A few dressed operators in place of all of T1 and T2: 8 electrons in 6 orbitals of the molecule CC=C(F)CO with its C5–O bond stretched to 2.00 Å

The molecule C₄H₇FO (SMILES CC=C(F)CO, with its heavy atoms numbered from the left), with its C5–O bond stretched from 1.41 to 2.00 Å. Bond lengths in Å: C5–H11 1.09. We keep 8 electrons in 6 localized RHF/6-31G* orbitals, and freeze the other 40. Filled in the mean field: 1 = sp(O), 2 = σ(C5–H11), 3 = p(O), 4 = σ(C5–O). Empty: 5 = σ*(C5–O), 6 = σ*(C5–H11).

H = Σ h_pq E_pq + ½ Σ (pq|rs)(E_pq E_rs − δ_qr E_ps), where E_pq = a_p†a_q + b_p†b_q, and a and b annihilate up and down electrons. Our bounds are for this finite model, defined by these rounded integrals, with h_pq = h_qp, (pq|rs) = (qp|rs) = (rs|pq) and all others zero. Repulsion integrals under 6 were replaced by their mean field. All energies are in millihartree.
h11 = −4560, h22 = −2976, h33 = −4080, h44 = −3877, h55 = −3197, h66 = −2051, h12 = −13, h14 = −262, h15 = 78, h16 = 39, h23 = 1, h24 = −120, h25 = −132, h26 = −208, h34 = 1, h45 = 617, h46 = 18, h56 = −147
(11|11) = 881, (11|22) = 230, (11|33) = 718, (11|44) = 553, (11|55) = 443, (11|66) = 223, (22|22) = 705, (22|33) = 226, (22|44) = 320, (22|55) = 423, (22|66) = 642, (33|33) = 760, (33|44) = 557, (33|55) = 439, (33|66) = 222, (44|44) = 596, (44|55) = 515, (44|66) = 314, (55|55) = 554, (55|66) = 415, (66|66) = 638
(13|13) = 110, (14|14) = 57, (15|15) = 40, (24|24) = 11, (25|25) = 27, (26|26) = 157, (34|34) = 32, (35|35) = 16, (45|45) = 171, (46|46) = 10, (56|56) = 24
(11|15) = 13, (11|16) = −11, (11|24) = 13, (11|25) = 21, (11|26) = 21, (11|45) = −201, (11|46) = −11, (11|56) = 23, (22|12) = −10, (22|14) = 17, (22|15) = −21, (22|26) = 9, (22|45) = 106, (22|46) = 26, (33|14) = 18, (33|16) = −8, (33|24) = 11, (33|25) = 19, (33|26) = 25, (33|45) = −190, (33|46) = −14, (33|56) = 20, (44|14) = 48, (44|15) = −35, (44|16) = −6, (44|24) = 20, (44|25) = 26, (44|26) = 57, (44|45) = −96, (44|46) = −7, (44|56) = 20, (55|14) = 27, (55|15) = −30, (55|24) = 17, (55|25) = 17, (55|26) = 99, (55|45) = 18, (55|56) = 7, (66|12) = −9, (66|14) = 15, (66|15) = −21, (66|26) = −16, (66|45) = 104, (66|46) = 23
(13|34) = 22, (13|35) = −11, (14|15) = −46, (14|45) = −9, (15|26) = −7, (24|25) = 16, (24|26) = 14, (24|46) = 6, (24|56) = 12, (25|26) = 7, (25|46) = 10, (25|56) = 22, (26|45) = 39, (26|46) = −7, (34|35) = −21, (45|46) = 12, (45|56) = −9, (46|56) = 12

Can we bound the energy E of the lowest singlet to within 0.1 with a few well-chosen sums of cubic operators? The variational 2-RDM (two-electron reduced density matrix) lower bound, or bootstrap, is a semidefinite program. Its unknowns are the one- and two-body moments (expectation values), and it minimizes ⟨H⟩ under conditions that the true state meets. The moments that it finds, the minimizer, need not be those of any state. They can be taken real, and averaged over spin rotations. We start with the sum rules ⟨N⟩ = 8, ⟨E_pq N⟩ = 8⟨E_pq⟩ and ⟨S²⟩ = 0, and with ⟨O†O⟩ ≥ 0 for every O that removes two electrons (the P condition), adds two (Q) or moves one (G). The three-index conditions T1 and T2 are large, so we impose them only on a few chosen operators, such as eigenvectors of their matrices at the current minimizer. Each can give a separate inequality, or a row of a small matrix, which covers their combinations too. At each step we try further conditions, shortlist them by their results, and from that list keep the cheapest that meets the target, or else the cheapest that gains at least half as much as the best.

For orbital 1, say, α1 = a1†a1, β1 = b1†b1, α1′ = 1 − α1, n1 = E11, m1 = 2 − n1, S1 is its spin, and z1 and d1 project on zero and double occupation. A configuration lists the number of electrons in each orbital. The upper bound comes from a trial state, here the lowest singlet eigenvector, at −18103.914. Its main configurations, with their weights rounded down, are 222200 93.6%, 222020 4.3%, 202202 0.75%, 222110 0.44%, 122120 0.21%, 212111 0.16%. Numbers are computed in floating point unless they are called proved. Proved bounds are rounded outwards. Unproved energies and gains can be off by 1 in their last digit, as we round them so that they add up. Working uses the printed numbers, an expectation value given without working uses the unrounded moments, and a 0 may be a small number rounded.

Step 1. P, Q and G give −18105.444, which leaves a gap of 1.530. We show a few of the moments, rounded, in units of 10⁻⁴. We mostly pick ones that differ a lot from the trial state's, or that a test below depends on.
moment | meaning | trial state | minimizer
z2 | σ(C5–H11) empty | 83 | 94
m2m4 | holes in σ(C5–H11) times holes in σ(C5–O) | 39 | 101
m2n5 | holes in σ(C5–H11) times electrons in σ*(C5–O) | 51 | 122
n5n6 | electrons in σ*(C5–O) times electrons in σ*(C5–H11) | 47 | 119
E62² | a pair from σ(C5–H11) to σ*(C5–H11) | −1782 | −1838
E42E65 | electrons from σ(C5–H11) to σ(C5–O) and from σ*(C5–O) to σ*(C5–H11) | −209 | −323
E52E64 | electrons from σ(C5–H11) to σ*(C5–O) and from σ(C5–O) to σ*(C5–H11) | −64 | −329
Against the trial state, the minimizer changes the terms of H that move no electrons by +2.10. Among the others, it saves most on moving two electrons from σ(C5–H11) and σ(C5–O) to σ*(C5–O) and σ*(C5–H11) (−1.16), then a pair from σ(C5–H11) to σ*(C5–H11) (−0.88), then a pair from σ(C5–H11) to σ*(C5–O) (−0.78).

Erdahl's T1 condition is ⟨O†O + OO†⟩ ≥ 0 for any sum O of products of three annihilators. The three-body terms cancel. T2 is like T1, but for products of a creator followed by two annihilators.
We count one eigenvector for each spin multiplet, and mark the quartets with a star. T1's lowest eigenvalues are −25, −23, −21, −20, −15, −13, −11, −9.2. T2's lowest eigenvalues are −43, −41, −41, −39, −37, −34, −32, −30. The lowest eigenvector of T2 begins 0.33 a4†b4a2 − 0.31 a5†a6b5 − 0.29 a5†a6b4 − 0.27 b5†b6b4 + 0.23 b4†b5b2. These terms carry 41% of its weight, and on their own give ⟨O†O + OO†⟩ = 103, so the small terms are what makes it negative.

To find the numbered tests, we scan thousands of simple three-index inequalities at the minimizer, and pick a few that it breaks, favouring short ones with a large estimated gain.

(1) This tests the amplitude for moving two electrons from σ(C5–H11) and σ*(C5–O) to σ(C5–O) and σ*(C5–H11) with the T2 operators u = b2†a2a6, v = b2†a4a5 and w = b4†a2a5, writing (u,v) for ⟨u†v + vu†⟩.
(u,u) = ⟨α2β2′α6 + α2′β2α6′⟩ = ⟨½ m2 − z2 + ⅔ S2·S6⟩ = ½(203) − 94 + ⅔(−10) ≈ 0.8
(v,v) = ⟨β2′α4α5 + β2α4′α5′⟩ = ⟨½ m4 − ¼ m2m4 + ¼ m2n5 − ¼ m4n5 + ⅓ S2·S4 + ⅓ S2·S5 + ⅓ S4·S5⟩ = ½(1004) − ¼(101) + ¼(122) − ¼(1942) + ⅓(−8) + ⅓(8) + ⅓(−40) ≈ 8.4
(w,w) = ⟨α2β4′α5 + α2′β4α5′⟩ = ⟨½ m2 − ¼ m2m4 − ¼ m2n5 + ¼ m4n5 + ⅓ S2·S4 + ⅓ S2·S5 + ⅓ S4·S5⟩ = ½(203) − ¼(101) − ¼(122) + ¼(1942) + ⅓(−8) + ⅓(8) + ⅓(−40) ≈ 518
(u,v) = ⟨a2†a6†a5a4⟩ = ⟨⅙ E24E65 − ⅙ E64E25⟩ = ⅙(−9) − ⅙(−12) = 0.5
(u,w) = ⟨−a6†b4†b2a5⟩ = ⟨−⅓ E42E65 − ⅙ E62E45⟩ = −⅓(−323) − ⅙(221) ≈ 71
(v,w) = ⟨−a4†b4†b2a2⟩ = ⟨−½ E42²⟩ = −½(105) = −52.5
For O = 7u − 3v − w, (O,O) = 49(0.8) + 9(8.4) + 518 − 42(0.5) − 14(71) + 6(−52.5) ≈ −697, which is impossible. The trial state gives 94.

T2′ extends T2 by letting each of its two squares add its own single annihilators, on any of the same orbitals, to O. Three sets in braces give the orbitals for each of O's three factors. Eigenvectors halfway to the trial state are taken at the mean of its moments and the minimizer's. Hastings's perturbative operators are [T, a_p] for empty p and [T†, a_p] for filled p, where T = ½ Σ (pi|qj) E_pi E_qj/(ε_i + ε_j − ε_p − ε_q), over filled i, j and empty p, q, has the double excitations of first-order perturbation theory, and ε is the diagonal of the Fock matrix.
A condition's cost is its number of Lagrange multipliers: one for an equation or inequality, and r(r + 1)/2 for each spin block with r rows, which makes 2034 for P, Q and G. Its gain is the rise in the bound when we add it and solve again.
To search for good orbitals for a type of condition, we estimate the gains of many choices, solve with up to three of the most promising, and list the best. Other candidates may just take the orbitals of a numbered test. In all we solve with 13 conditions, and list 12.
condition | cost | gain
lowest T2 eigenvector | 1 | 0.541
6 lowest T1 eigenvectors as separate inequalities | 6 | 0.546
6 lowest T2 eigenvectors as separate inequalities | 6 | 0.575
(1) with any coefficients | 6 | 0.682
12 lowest T2 eigenvectors as separate inequalities | 12 | 0.577
6 lowest T1 eigenvectors as one matrix | 21 | 0.676
6 lowest T1 eigenvectors halfway to the trial state as one matrix | 21 | 0.883
6 lowest T2 eigenvectors as one matrix | 21 | 0.711
T2 on {2,4}†{2}{5,6} | 46 | 0.403
12 lowest T1 eigenvectors as one matrix | 78 | 0.767
T2′ on the commutators [H, a_p] | 171 | 0.000
T2′ on the perturbative operators | 171 | 0.116
We keep the lowest T2 eigenvector, and the gap falls to 0.989.

Step 2.
moment | meaning | trial state | minimizer
z2 | σ(C5–H11) empty | 83 | 90
m2n5 | holes in σ(C5–H11) times electrons in σ*(C5–O) | 51 | 71
n5n6 | electrons in σ*(C5–O) times electrons in σ*(C5–H11) | 47 | 66
S2·S6 | spin correlation of σ(C5–H11) and σ*(C5–H11) | −10 | −12
E62² | a pair from σ(C5–H11) to σ*(C5–H11) | −1782 | −1830

T1's lowest eigenvalues are −12, −10, −10, −9.6, −6.0, −4.5, −3.6, −2.3. T2's lowest eigenvalues are −21, −20, −18, −18, −17, −16, −14, −13*. The lowest eigenvector of T2 begins 0.28 a2†b5a4 + 0.28 a6†a5b4 − 0.27 a5†a6b2 + 0.26 a5†a5b4 + 0.23 b6†b5b4. These terms carry 35% of its weight, and on their own give ⟨O†O + OO†⟩ = 57.

(2) This tests the amplitude for moving two electrons from σ(C5–H11) and σ*(C5–O) to σ(C5–O) and σ*(C5–H11) with the T2 operators u = b2†a2a6, v = b2†a2a4 and w = b4†a2a5.
(u,u) = ⟨α2β2′α6 + α2′β2α6′⟩ = ⟨½ m2 − z2 + ⅔ S2·S6⟩ = ½(197) − 90 + ⅔(−12) = 0.5
(v,v) = ⟨α2β2′α4 + α2′β2α4′⟩ = ⟨½ m2 − z2 + ⅔ S2·S4⟩ = ½(197) − 90 + ⅔(−8) ≈ 3.2
(w,w) = ⟨α2β4′α5 + α2′β4α5′⟩ = ⟨½ m2 − ¼ m2m4 − ¼ m2n5 + ¼ m4n5 + ⅓ S2·S4 + ⅓ S2·S5 + ⅓ S4·S5⟩ = ½(197) − ¼(55) − ¼(71) + ¼(1927) + ⅓(−8) + ⅓(8) + ⅓(−40) ≈ 535
(u,v) = ⟨−a6†a4α2′ + a6†a4β2′⟩ = ⟨⅙ E64m2 − ⅓ E62E24⟩ = ⅙(−2) − ⅓(−4) = 1
(u,w) = ⟨−a6†b4†b2a5⟩ = ⟨−⅓ E42E65 − ⅙ E62E45⟩ = −⅓(−224) − ⅙(216) ≈ 39
(v,w) = ⟨−a5†b2†b4a4⟩ = ⟨−½ E24E54⟩ = −½(−11) = 5.5
For O = 13u − v − w, (O,O) = 169(0.5) + 3.2 + 535 − 26(1) − 26(39) + 2(5.5) ≈ −406, which is impossible. The trial state gives 267. Mixing in 406/673 ≈ 60% of the trial state would repair it, so alone it can close at most that much of the gap.

We solve with 11 conditions, and list 10.
condition | cost | gain
(2) alone | 1 | 0.047
6 lowest T1 eigenvectors as separate inequalities | 6 | 0.266
6 lowest T2 eigenvectors as separate inequalities | 6 | 0.363
11 lowest T1 eigenvectors as separate inequalities | 11 | 0.295
12 lowest T2 eigenvectors as separate inequalities | 12 | 0.401
6 lowest T1 eigenvectors as one matrix | 21 | 0.411
6 lowest T1 eigenvectors halfway to the trial state as one matrix | 21 | 0.439
6 lowest T2 eigenvectors as one matrix | 21 | 0.460
6 lowest T2 eigenvectors in one matrix with those kept | 28 | 0.475
T1 on {2,5}{2,6}{4,5,6} | 130 | 0.540
We keep the 6 lowest T2 eigenvectors as separate inequalities, and the gap falls to 0.626.

Step 3.
moment | meaning | trial state | minimizer
m4 | holes in σ(C5–O) | 986 | 1005
n5 | electrons in σ*(C5–O) | 1028 | 1047
z2 | σ(C5–H11) empty | 83 | 88
E54² | a pair from σ(C5–O) to σ*(C5–O) | −4090 | −4133
E64E25 | electrons from σ(C5–O) to σ*(C5–H11) and from σ*(C5–O) to σ(C5–H11) | −2 | −11

T1's lowest eigenvalues are −9.6, −8.4, −6.9, −6.3, −3.5, −2.1, −1.9, −0.7. T2's lowest eigenvalues are −16, −14, −13, −12, −11, −10, −10*, −9.5. The lowest eigenvector of T2 begins 0.37 a5†b6a2 + 0.31 a5†b5a4 − 0.29 a5†a6b5 − 0.27 a5†a6b2 + 0.27 a5†b5a2. These terms carry 46% of its weight, and on their own give ⟨O†O + OO†⟩ = 9.

(3) This tests the amplitude for moving two electrons from σ(C5–O) and σ*(C5–O) to σ(C5–H11) and σ*(C5–H11) with the T2 operators u = b2†a2a4, v = b5†a2a6 and w = b6†a4a6.
(u,u) = ⟨α2β2′α4 + α2′β2α4′⟩ = ⟨½ m2 − z2 + ⅔ S2·S4⟩ = 3
(v,v) = ⟨α2β5′α6 + α2′β5α6′⟩ = ⟨½ n6 + ¼ m2n5 − ¼ m2n6 − ¼ n5n6 + ⅓ S2·S5 + ⅓ S2·S6 + ⅓ S5·S6⟩ = 3
(w,w) = ⟨α4α6β6′ + α4′α6′β6⟩ = ⟨½ n6 − d6 + ⅔ S4·S6⟩ = 17
(u,v) = ⟨−a6†b2†b5a4⟩ = ⟨−⅙ E24E65 − ⅓ E64E25⟩ = 5
(u,w) = ⟨a2†b6†b2a6⟩ = ⟨−⅔ S2·S6⟩ = 7
(v,w) = ⟨−a2†b6†b5a4⟩ = ⟨−⅓ E24E65 − ⅙ E64E25⟩ = 4
For O = 3u − 2v − w, (O,O) = 9(3) + 4(3) + 17 − 12(5) − 6(7) + 4(4) = −30, which is impossible. The trial state gives 15.6.

We solve with 12 conditions, and list 10.
condition | cost | gain
6 lowest T1 eigenvectors as separate inequalities | 6 | 0.207
6 lowest T2 eigenvectors as separate inequalities | 6 | 0.214
(3) with any coefficients | 6 | 0.048
10 lowest T1 eigenvectors as separate inequalities | 10 | 0.216
6 lowest T2 eigenvectors halfway to the trial state as one matrix | 16 | 0.240
6 lowest T1 eigenvectors as one matrix | 21 | 0.273
6 lowest T1 eigenvectors halfway to the trial state as one matrix | 21 | 0.304
6 lowest T2 eigenvectors as one matrix | 21 | 0.234
T2 on {2,5}†{2}{4,6} | 46 | 0.027
6 lowest T2 eigenvectors in one matrix with those kept | 91 | 0.339
We keep the 6 lowest T2 eigenvectors as separate inequalities, and the gap falls to 0.412.

Step 4.
moment | meaning | trial state | minimizer
d6 | σ*(C5–H11) doubly occupied | 81 | 83
m4 | holes in σ(C5–O) | 986 | 974
S4·S5 | spin correlation of σ(C5–O) and σ*(C5–O) | −41 | −36
S5·S6 | spin correlation of σ*(C5–O) and σ*(C5–H11) | −15 | −18
E62² | a pair from σ(C5–H11) to σ*(C5–H11) | −1782 | −1802
Against the trial state, the minimizer changes the terms of H that move no electrons by −0.38. Among the others, it saves most on moving a pair from σ(C5–H11) to σ*(C5–H11) (−0.32), then two electrons from σ(C5–H11) and σ(C5–O) to σ*(C5–O) and σ*(C5–H11) (−0.20).

T1's lowest eigenvalues are −7.1, −5.4, −3.2, −2.3, −1.3, −0.8, −0.1, −0.1. T2's lowest eigenvalues are −9.6, −8.8, −7.1*, −7.0, −6.4, −5.7, −5.5*, −4.7. The lowest eigenvector of T2 begins 0.46 a6†b6a5 + 0.42 a6†b6a4 − 0.24 a6†a6b5 − 0.23 a5†a6b2 + 0.22 b6†b6b5. These terms carry 55% of its weight, and on their own give ⟨O†O + OO†⟩ = 15.

(4) This tests the amplitude for moving two electrons from σ(C5–H11) and σ*(C5–H11) to σ*(C5–O) with the T2 operators u = b6†a5a6, v = b5†a2a6 and w = b2†a2a5.
(u,u) = ⟨α5α6β6′ + α5′α6′β6⟩ = ⟨½ n6 − d6 + ⅔ S5·S6⟩ = ½(195) − 83 + ⅔(−18) = 2.5
(v,v) = ⟨α2β5′α6 + α2′β5α6′⟩ = ⟨½ n6 + ¼ m2n5 − ¼ m2n6 − ¼ n5n6 + ⅓ S2·S5 + ⅓ S2·S6 + ⅓ S5·S6⟩ = ½(195) + ¼(50) − ¼(356) − ¼(49) + ⅓(4) + ⅓(−9) + ⅓(−18) ≈ 1.1
(w,w) = ⟨α2β2′α5 + α2′β2α5′⟩ = ⟨½ m2 − z2 + ⅔ S2·S5⟩ = ½(194) − 85 + ⅔(4) ≈ 14.7
(u,v) = ⟨−a5†b5†b6a2⟩ = ⟨−½ E52E56⟩ = −½(7) = −3.5
(u,w) = ⟨a2†b6†b2a6⟩ = ⟨−⅔ S2·S6⟩ = −⅔(−9) = 6
(v,w) = ⟨−a5†b5†b2a6⟩ = ⟨−½ E52E56⟩ = −½(7) = −3.5
For O = 3u + 2v − w, (O,O) = 9(2.5) + 4(1.1) + 14.7 + 12(−3.5) − 6(6) − 4(−3.5) = −22.4, which is impossible. The trial state gives 10.3. So alone it can close at most 22.4/32.7 ≈ 69% of the gap.

Braces limit O to some orbitals.
We solve with 11 conditions, and list 10.
condition | cost | gain
lowest T1 eigenvector | 1 | 0.041
(4) alone | 1 | 0.013
6 lowest T1 eigenvectors as separate inequalities | 6 | 0.093
6 lowest T2 eigenvectors as separate inequalities | 6 | 0.068
8 lowest T1 eigenvectors as separate inequalities | 8 | 0.093
6 lowest T2 eigenvectors halfway to the trial state as one matrix | 13 | 0.083
6 lowest T2 eigenvectors as one matrix | 16 | 0.084
6 lowest T1 eigenvectors as one matrix | 21 | 0.146
T1 on {2,5,6} | 37 | 0.072
6 lowest T2 eigenvectors in one matrix with those kept | 172 | 0.218
We keep the 6 lowest T1 eigenvectors as one matrix, and the gap falls to 0.266.

Step 5. The unit is now 10⁻⁵.
moment | meaning | trial state | minimizer
n5 | electrons in σ*(C5–O) | 10276 | 10151
z3 | p(O) empty | 11 | 13
S3·S6 | spin correlation of p(O) and σ*(C5–H11) | 0 | 5
S4·S5 | spin correlation of σ(C5–O) and σ*(C5–O) | −407 | −367
E62² | a pair from σ(C5–H11) to σ*(C5–H11) | −17820 | −17986

T1's lowest eigenvalues are −29, −24, −19, −15, −12, −7.5, −4.5, −2.4. T2's lowest eigenvalues are −66, −53, −45, −41, −39, −36, −36, −35*. The lowest eigenvector of T2 begins 0.33 a4†b4a2 − 0.32 a5†a5b4 − 0.30 b5†b5b4 + 0.28 a4†a5b4 + 0.26 a5†b5a5. These terms carry 45% of its weight, and on their own give ⟨O†O + OO†⟩ = 2907.

(5) This tests the spins and occupations of p(O) and σ*(C5–H11) with the T2′ operators u = a3E36 and v = m3a6.
(u,u) = ⟨m3 − z3 − 2 S3·S6⟩ = 30 − 13 − 2(5) = 7
(v,v) = ⟨m3 + 2 z3⟩ = 30 + 2(13) = 56
(u,v) = ⟨½ m3 + z3⟩ = ½(30) + 13 = 28
For O = 2u − v, (O,O) = 4(7) + 56 − 4(28) = −28, which is impossible. The trial state gives 0.3.

condition | cost | gain
(5) with any coefficients | 3 | 0.000
6 lowest T1 eigenvectors as separate inequalities | 6 | 0.031
6 lowest T2 eigenvectors as separate inequalities | 6 | 0.051
12 lowest T2 eigenvectors as separate inequalities | 12 | 0.058
6 lowest T1 eigenvectors as one matrix | 21 | 0.046
6 lowest T1 eigenvectors halfway to the trial state as one matrix | 21 | 0.060
6 lowest T2 eigenvectors as one matrix | 21 | 0.062
T2 on {2,5}†{6}{2,5} | 46 | 0.000
6 lowest T1 eigenvectors in one matrix with those kept | 78 | 0.068
6 lowest T2 eigenvectors in one matrix with those kept | 190 | 0.127
We keep the 6 lowest T1 eigenvectors in one matrix with those kept, and the gap falls to 0.198.

Step 6.
moment | meaning | trial state | minimizer
m2m4 | holes in σ(C5–H11) times holes in σ(C5–O) | 387 | 291
m2n5 | holes in σ(C5–H11) times electrons in σ*(C5–O) | 509 | 418
m4n6 | holes in σ(C5–O) times electrons in σ*(C5–H11) | 521 | 434
E54² | a pair from σ(C5–O) to σ*(C5–O) | −40901 | −40961
E62² | a pair from σ(C5–H11) to σ*(C5–H11) | −17820 | −17948

T1's lowest eigenvalues are −19, −11, −8.5, −5.3, −5.0, −3.8, −1.8, −1.3. T2's lowest eigenvalues are −56, −52, −34, −29, −26, −26*, −24, −22*. The lowest eigenvector of T2 begins 0.43 a4†a5b4 − 0.37 b5†b5b4 − 0.31 a5†a5b4 + 0.29 a5†b5a5 − 0.28 a4†b5a4. These terms carry 58% of its weight, and on their own give ⟨O†O + OO†⟩ = 12142.

condition | cost | gain
6 lowest T1 eigenvectors as separate inequalities | 6 | 0.005
6 lowest T2 eigenvectors as separate inequalities | 6 | 0.052
6 lowest T2 eigenvectors as one matrix | 16 | 0.057
6 lowest T1 eigenvectors as one matrix | 21 | 0.010
6 lowest T1 eigenvectors halfway to the trial state as one matrix | 21 | 0.015
12 lowest T2 eigenvectors as one matrix | 58 | 0.065
T1 on {6}{2,4,5}{2,4,5,6} | 84 | 0.003
6 lowest T1 eigenvectors in one matrix with those kept | 171 | 0.019
6 lowest T2 eigenvectors in one matrix with those kept | 172 | 0.089
We keep the 6 lowest T2 eigenvectors as separate inequalities, and the gap falls to 0.146.

We stop here, at our limit of six steps.

These six additions cost 118, and fall short of the target. Leaving out each addition in turn would lose 0.000, 0.005, 0.040, 0.000, 0.100 and 0.052. For comparison, P, Q and G would leave 0.160 with all of T1 at a cost of 2695, or 0.002 with all of T2′ at a cost of 30201.

For the conditions that we kept, the Lagrange multipliers write H as a constant plus terms with nonnegative expectation values (a sum-of-squares certificate, too long to print). Rounding them and the trial state, checking in exact arithmetic and rounding the result outwards proves −18104.060 ≤ E ≤ −18103.914.
Evaluating the certificate in the trial state shows where the remaining gap is, rounded so as to add up: 0.004 in P, 0.016 in Q, 0.057 in G, 0.011 in step 2's addition, 0.023 in step 3's addition, 0.025 in step 5's addition and 0.010 in step 6's addition. The other conditions have under 0.001 each.